The lowest band of a two-dimensional electron in a reversing magnetic field

H = −∂²/∂x² + (−i∂/∂y − A(x))² acts in the continuum plane. The field B = A′ is −1 for x < 0, −2 for 0 < x < 0.5, 0.5 for 0.5 < x < 1 and 1 for x > 1, and A(0) = 0. Enclose E, the bottom of the spectrum.

Bounds are rounded outwards (lower ones down, upper ones up), and the least values of G and the parabolas' minima are rounded down. Gaps come from the printed numbers.

Here A = −x, −2x, ½x − 1.25 and x − 1.75 in turn. For ψ = e^(iky)f(x), the potential for f is (A − k)², with lowest level E(k). The commutator of the two velocities gives H ≥ −B ≥ −1. Dropping the field altogether gives 0.

From above, take f = 21 + 8x − 4x² on −1.5 < x < 3.5, and 0 elsewhere.
x | ∫f² | ∫f′² | ∫Af² | ∫A²f²
−1.5 to 0 | 1359/5 | 312 | 4563/40 | 10287/140
0 to 0.5 | 3859/15 | 56/3 | −8057/60 | 9587/105
0.5 to 1 | 4564/15 | 8/3 | −63773/240 | 785009/3360
1 to 3.5 | 2500/3 | 1000/3 | 625/24 | 79375/336
The best k is ⟨A⟩ ≈ −0.1559, with energy 0.4000 + 0.3808 − 0.0243, so E ≤ 0.757.

At k = −0.2, for any continuous F, expanding ∫(f′ + Ff)² ≥ 0 bounds E(k) by the least of G = F′ − F² + (A + 0.2)².
x | F | G | least
below −1 | −0.42 + 0.9x | 0.7636 + 0.356x + 0.19x² | 0.597
−1 to −0.75 | −0.44 + 0.88x | 0.7264 + 0.3744x + 0.2256x² | 0.571
−0.75 to −0.5 | −0.44 + 0.88x | 0.7264 + 0.3744x + 0.2256x² | 0.572
−0.5 to −0.25 | −0.46 + 0.84x | 0.6684 + 0.3728x + 0.2944x² | 0.555
−0.25 to 0 | −0.47 + 0.8x | 0.6191 + 0.352x + 0.36x² | 0.553
0 to 0.25 | −0.47 + 0.76x | 0.5791 − 0.0856x + 3.4224x² | 0.578
0.25 to 0.5 | −0.42 + 0.56x | 0.4236 − 0.3296x + 3.6864x² | 0.571
0.5 to 0.75 | −0.2 + 0.12x | 1.1825 − 1.002x + 0.2356x² | 0.563
0.75 to 1 | −0.32 + 0.28x | 1.2801 − 0.8708x + 0.1716x² | 0.580
1 to 1.25 | −0.52 + 0.48x | 2.6121 − 2.6008x + 0.7696x² | 0.563
1.25 to 1.5 | −0.72 + 0.64x | 2.5241 − 2.1784x + 0.5904x² | 0.584
1.5 to 1.75 | −0.78 + 0.68x | 2.4741 − 2.0392x + 0.5376x² | 0.551
1.75 to 2 | −0.85 + 0.72x | 2.4 − 1.876x + 0.4816x² | 0.573
2 to 2.25 | −0.85 + 0.72x | 2.4 − 1.876x + 0.4816x² | 0.574
2.25 to 2.5 | −0.76 + 0.68x | 2.5049 − 2.0664x + 0.5376x² | 0.577
above 2.5 | −1.56 + x | 0.9689 + 0.02x | 1.018
So E(−0.2) ≥ 0.551, against an uncertified estimate of 0.657.

Outside −3.5 ≤ k ≤ 2.5, |A − k| ≥ 2.5 for 0 ≤ x ≤ 1. Any zero of A − k then has 2.5 magnetic lengths of uniform field on each side. Cut out with Neumann ends, that oscillator starts above 0.98|B|, and the potential is higher everywhere else, so E(k) ≥ 0.98. In between, E(k) − k² is a minimum of functions linear in k, so it's concave and lies above its chords. Fine step potentials bound E(k) at each node:
k | E(k) ≥ | parabola below E back to the last node (rounded) | its minimum
−3.5 | 9.495 | – | –
−0.7 | 0.814 | k² + 1.0996k + 1.0938 | 0.814 at −0.7
−0.3 | 0.663 | k² + 0.6225k + 0.7598 | 0.662 at −0.31
−0.17 | 0.657 | k² + 0.4238k + 0.7002 | 0.655 at −0.21
0 | 0.676 | k² + 0.2818k + 0.6760 | 0.656 at −0.14
0.5 | 0.830 | k² − 0.1920k + 0.6760 | 0.666 at 0.10
1.2 | 0.981 | k² − 1.4843k + 1.3221 | 0.771 at 0.74
1.8 | 0.999 | k² − 2.9700k + 3.1050 | 0.899 at 1.49
2.5 | 0.999 | k² − 4.3000k + 5.4990 | 0.876 at 2.15
The weakest stretch, −0.3 to −0.17, gives E ≥ 0.655.

Finite elements at k = −0.197 give E ≤ 0.65724. Adding nodes where the bound is weakest, with each E(k) bounded to five places:
nodes | weakest k | lower | gap/max abs(B) | seconds
2 | 0.21 | −4.3 | 2.5 | 0.9
4 | −0.49 | 0.43 | 0.11 | 1
7 | −0.25 | 0.613 | 0.022 | 2
11 | −0.19 | 0.65699 | 1.3e-4 | 4
13 | −0.20 | 0.65712 | 6.0e-5 | 4
With 13 nodes, the parabolas stay above the unrounded upper bound outside [−0.21, −0.17], so any minimizing k lies there.

At k = −0.197, ⟨x⟩ ≈ 0.92, ⟨(A − k)²⟩ ≈ 0.347 and E″ ≈ 1.1, and the regions hold 0.1703, 0.1628, 0.1918 and 0.4751 of the state (uncertified). The band dips at least 0.342 below the bulk Landau level 1.